A particle in an octomino

· · · A ·
· · · B C
· · · D ·
E F G H ·

A to H are unit squares. Bound the lowest eigenvalue λ of the continuum −∇² in the lettered region, with ψ = 0 on its walls. Then bound the probabilities of some well-occupied squares.

Bounds, including those on probabilities, are rounded outwards (lower ones down, upper ones up). Gaps and the probabilities' ranges come from the printed bounds.

Enlarging the region lowers λ, so the enclosing 5×4 box gives λ ≥ π²(1/25 + 1/16) ≥ 1.011. Rounding it into a disc of the same area 8 also lowers it (Faber–Krahn), so λ ≥ 2.4048²π/8 ≥ 2.271. Along a wall-to-wall chord of length ℓ, the kinetic energy is at least π²/ℓ² per unit probability. Summed over the axis-parallel chords through a point, 1/ℓ² is 1/16 + 1/16 = 1/8 in H; 1/16 + 1/4 = 5/16 in B; 1/16 + 1 = 17/16 in A, D, E, F and G; 1/4 + 1 = 5/4 in C. So λ ≥ π²/8 ≥ 1.233.

The inscribed 1×4 rectangle ABDH gives λ ≤ 17π²/16 ≤ 10.49. A better trial state mixes the normalized ground states of three rectangles, each extended by zero: u₁ on ABDH (1×4, level 10.49), u₂ on EFGH (4×1, level 10.49) and u₃ on BC (2×1, level 12.34). Where they overlap, (∫uᵢuⱼ, ∫∇uᵢ·∇uⱼ) is (0.0576, 0.0712) for u₁u₂; (0.347, 1.08) for u₁u₃. These are rounded to the safe side, and ψ = 10u₁ + 3u₂ + 6u₃ has ∫ψ² ≥ 190.096 and ∫|∇ψ|² ≤ 1721.522, so λ ≤ 9.057.

Hersch's method gives each shared edge its own number p, and adds p∫ψ² over that edge to the energy on one side and −p∫ψ² on the other, which changes nothing in total. Each square then separates into intervals with these Robin coefficients at their ends (∞ at walls), and λ is at least the lowest square's level. The table gives each interval's two coefficients and its ground state, with rounded constants and coordinates measured within the square, and adds up the exact levels, each rounded down.

square | x ends: ground state | y ends: ground state | level ≥
A | (∞, ∞): sin(πx) | (−1.7, ∞): sinh(1.55(1−y)) | 9.86 − 2.42 = 7.44
B | (∞, 1.7): sin(2.22x) | (1.4, 1.7): cos(1.56y − 0.73) | 4.94 + 2.43 = 7.37
C | (−1.7, ∞): sinh(1.55(1−x)) | (∞, ∞): sin(πy) | −2.42 + 9.86 = 7.44
D | (∞, ∞): sin(πx) | (−0.1, −1.4): cosh(1.55y − 0.065) | 9.86 − 2.41 = 7.45
E | (∞, −1.7): sinh(1.55x) | (∞, ∞): sin(πy) | −2.42 + 9.86 = 7.44
F | (1.7, −1.5): sinh(1.49x + 1.4) | (∞, ∞): sin(πy) | −2.23 + 9.86 = 7.63
G | (1.5, −1.5): exp(1.5x) | (∞, ∞): sin(πy) | −2.25 + 9.86 = 7.61
H | (1.5, ∞): sin(2.17(1−x)) | (∞, 0.1): sin(1.63y) | 4.72 + 2.66 = 7.38

Hence λ ≥ 7.37, set by B. Subdividing tightens this. Each row below uses the optimal p on its grid for the lower bound, and Rayleigh–Ritz with piecewise biquadratic functions for the upper one. Graded parts grow as 1:3:5:… from both ends.

parts per side | numbers p | functions | lower | upper | gap/upper | time
1 | 7 | 15 | 7.41 | 8.31 | 11% | 6 ms
2 equal | 46 | 93 | 7.52 | 8.18 | 8.1% | 10 ms
4 equal | 220 | 441 | 7.77 | 8.10 | 4.1% | 30 ms
8 equal | 952 | 1905 | 7.92 | 8.08 | 2.0% | 80 ms
8 graded | 952 | 1905 | 7.992 | 8.060 | 0.84% | 80 ms
16 graded | 3952 | 7905 | 8.037 | 8.057 | 0.25% | 0.5 s

The certificate's 7.37 closes 88% of the gap between Faber–Krahn's 2.271 and the upper bound 8.057.

Add a potential ±v where the ground state has probability P. As a trial state it gives λ(±v) ≤ λ ± vP, so with λ ≤ 8.057, Hersch's lower bounds on λ(+v) and λ(−v) confine P.

place | v | λ(+v) ≥ | λ(−v) ≥ | proved range of P | best trial state
B | 1 | 8.582 | 7.386 | 52.5% to 67.1% | 60.9%
D | 1 | 8.147 | 7.859 | 9.0% to 19.8% | 14.2%
C | 2 | 8.244 | 7.708 | 9.3% to 17.5% | 13.0%
A | 2 | 8.155 | 7.823 | 4.9% to 11.7% | 7.9%